Classical spins with off-diagonal and single-ion terms on the checkerboard lattice, with J₁, Γ₁, J₂, J₂′ and A

The infinite checkerboard lattice consists of the integer points (x, y) with x + y odd, with metric R² = x² + y². Only symmetries that also keep the grid of points with x and y both even count. Each site has a classical unit vector S in three dimensions, and each pair of class 1 has the energy J₁ S·S′ − Γ₁ n_αn_β(S_αS′_β + S_βS′_α), each pair of class 2 has the energy J₂ S·S′ and each pair of class 2′ has the energy J₂′ S·S′. For the separation (x, y) from S to S′, n is the shortest integer vector along (x, y, 0), and α, β are the axes on which n is not zero. Each site adds A S_z².

class | R² | example | pairs per site
1 | 2 | (1,0) to (0,1) | 2
2 | 4 | (−1,0) to (1,0) | 1
2′ | 4 | (0,1) to (2,1) | 1

Bound the ground-state energy per site, E₀, for (J₁, Γ₁, J₂, J₂′, A) = (−3, 6, −1, 1, 2), (5, −1, −3, −2, −2), (−3, 2, −3, 1, 2) and (−4, 3, −1, 2, 3).

Lower bounds given as decimals are rounded down. Gaps come from the printed bounds.

The Luttinger–Tisza method relaxes |S| = 1 on every site to ⟨|S|²⟩ = 1 on average. The energy is then a quadratic form in Fourier modes, so E₀ ≥ min λ(k), where λ is the lowest eigenvalue of Λ = ½ Σ M e^(ik·r), summed over the separations r from one sublattice to another, with M the matrix of a bond S·MS′ (and twice the single-ion matrix at r = 0). Here k·r = ux + vy, and the sublattices are those of (0,1) and (1,0). The nonzero upper entries are
Λ(1x,1x) = Λ(1y,1y) = J₂ cos 2v + J₂′ cos 2u
Λ(1x,2x) = Λ(1y,2y) = Λ(1z,2z) = 2J₁ cos u cos v
Λ(1x,2y) = Λ(1y,2x) = 2Γ₁ sin u sin v
Λ(1z,1z) = J₂ cos 2v + J₂′ cos 2u + A
Λ(2x,2x) = Λ(2y,2y) = J₂ cos 2u + J₂′ cos 2v
Λ(2z,2z) = J₂ cos 2u + J₂′ cos 2v + A

Symmetric points of the zone, with some exact eigenvalues, are:
k₁ = (0°, 0°): J₂ + J₂′ − 2J₁ (×2), J₂ + J₂′ + A − 2J₁, 2J₁ + J₂ + J₂′ (×2), 2J₁ + J₂ + J₂′ + A
k₂ = (90°, 0°): J₂ − J₂′ (×2), J₂′ − J₂ (×2), J₂ − J₂′ + A, J₂′ + A − J₂
k₃ = (90°, 90°): −2Γ₁ − J₂ − J₂′ (×2), A − J₂ − J₂′ (×2), 2Γ₁ − J₂ − J₂′ (×2)

For (−3, 6, −1, 1, 2), the largest singular value of M is 9 in class 1, 1 in class 2 and 1 in class 2′, and the single-ion term is at least 0, so term by term E₀ ≥ −2·9 − 1 − 1 = −20.
In floating point, λ = −6, −2, −12 at the symmetric points. The least found is −12, at k₃. A grid of N steps along each reciprocal period misses at most B(2π/N)²/8, where B sums bounds on Λ's second derivatives in those phases. With B = 11, the grids N = 8, 64, 8192 (refined only where needed, in interval arithmetic) each have the least λ = −12, and so prove E₀ ≥ −12.85, −12.014, −12.0001.
Coplanar spins with periods (2,2), (2,−2), pointing along [0,−1,0] at (1,0); [1,0,0] at (0,1); [0,1,0] at (3,0); [−1,0,0] at (2,1), have energies per site, coupling by coupling, of (0, −12, 1, −1, 0) and E = −12. So −12.0001 ≤ E₀ ≤ −12. Relative to the size of the upper bound, the gaps were 67% (terms) and 0.00083% (Luttinger–Tisza, all from the grid and rounding).

For (5, −1, −3, −2, −2), the largest singular value of M is 6 in class 1, 3 in class 2 and 2 in class 2′, and the single-ion term is at least −2, so term by term E₀ ≥ −2·6 − 3 − 2 − 2 = −19.
Here λ = −17, −3, 3 at the symmetric points. The least found is −17, at k₁. With B = 12, the grids N = 8, 64, 8192 each have the least λ = −17, and so prove E₀ ≥ −17.93, −17.015, −17.0001.
Collinear spins with periods (2,0), (0,2), pointing along [0,0,−1] at (1,0); [0,0,1] at (0,1), have energies (−10, 0, −3, −2, −2) and E = −17. So −17.0001 ≤ E₀ ≤ −17. The gaps were 12% (terms) and 0.00059% (Luttinger–Tisza, all from the grid and rounding).

For (−3, 2, −3, 1, 2), the largest singular value of M is 5 in class 1, 3 in class 2 and 1 in class 2′, and the single-ion term is at least 0, so term by term E₀ ≥ −2·5 − 3 − 1 = −14.
Here λ = −8, −4, −2 at the symmetric points. The least found is −8, at k₁. With B = 11, the grids N = 8, 64, 8192 each have the least λ = −8, and so prove E₀ ≥ −8.85, −8.014, −8.0001.
Parallel spins along (1,0,0) have energies (−6, 0, −3, 1, 0) and E = −8. So −8.0001 ≤ E₀ ≤ −8. The gaps were 75% (terms) and 0.0013% (Luttinger–Tisza, all from the grid and rounding).

For (−4, 3, −1, 2, 3), the largest singular value of M is 7 in class 1, 1 in class 2 and 2 in class 2′, and the single-ion term is at least 0, so term by term E₀ ≥ −2·7 − 1 − 2 = −17.
Here λ = −7, −3, −7 at the symmetric points. The least found is −7, at k₁ and k₃. With B = 11, the grids N = 8, 64, 8192 each have the least λ = −7, and so prove E₀ ≥ −7.85, −7.014, −7.0001, in 20 s.
Parallel spins along (0,1,0) have energies (−8, 0, −1, 2, 0) and E = −7. So −7.0001 ≤ E₀ ≤ −7. The gaps were 143% (terms) and 0.0014% (Luttinger–Tisza, all from the grid and rounding).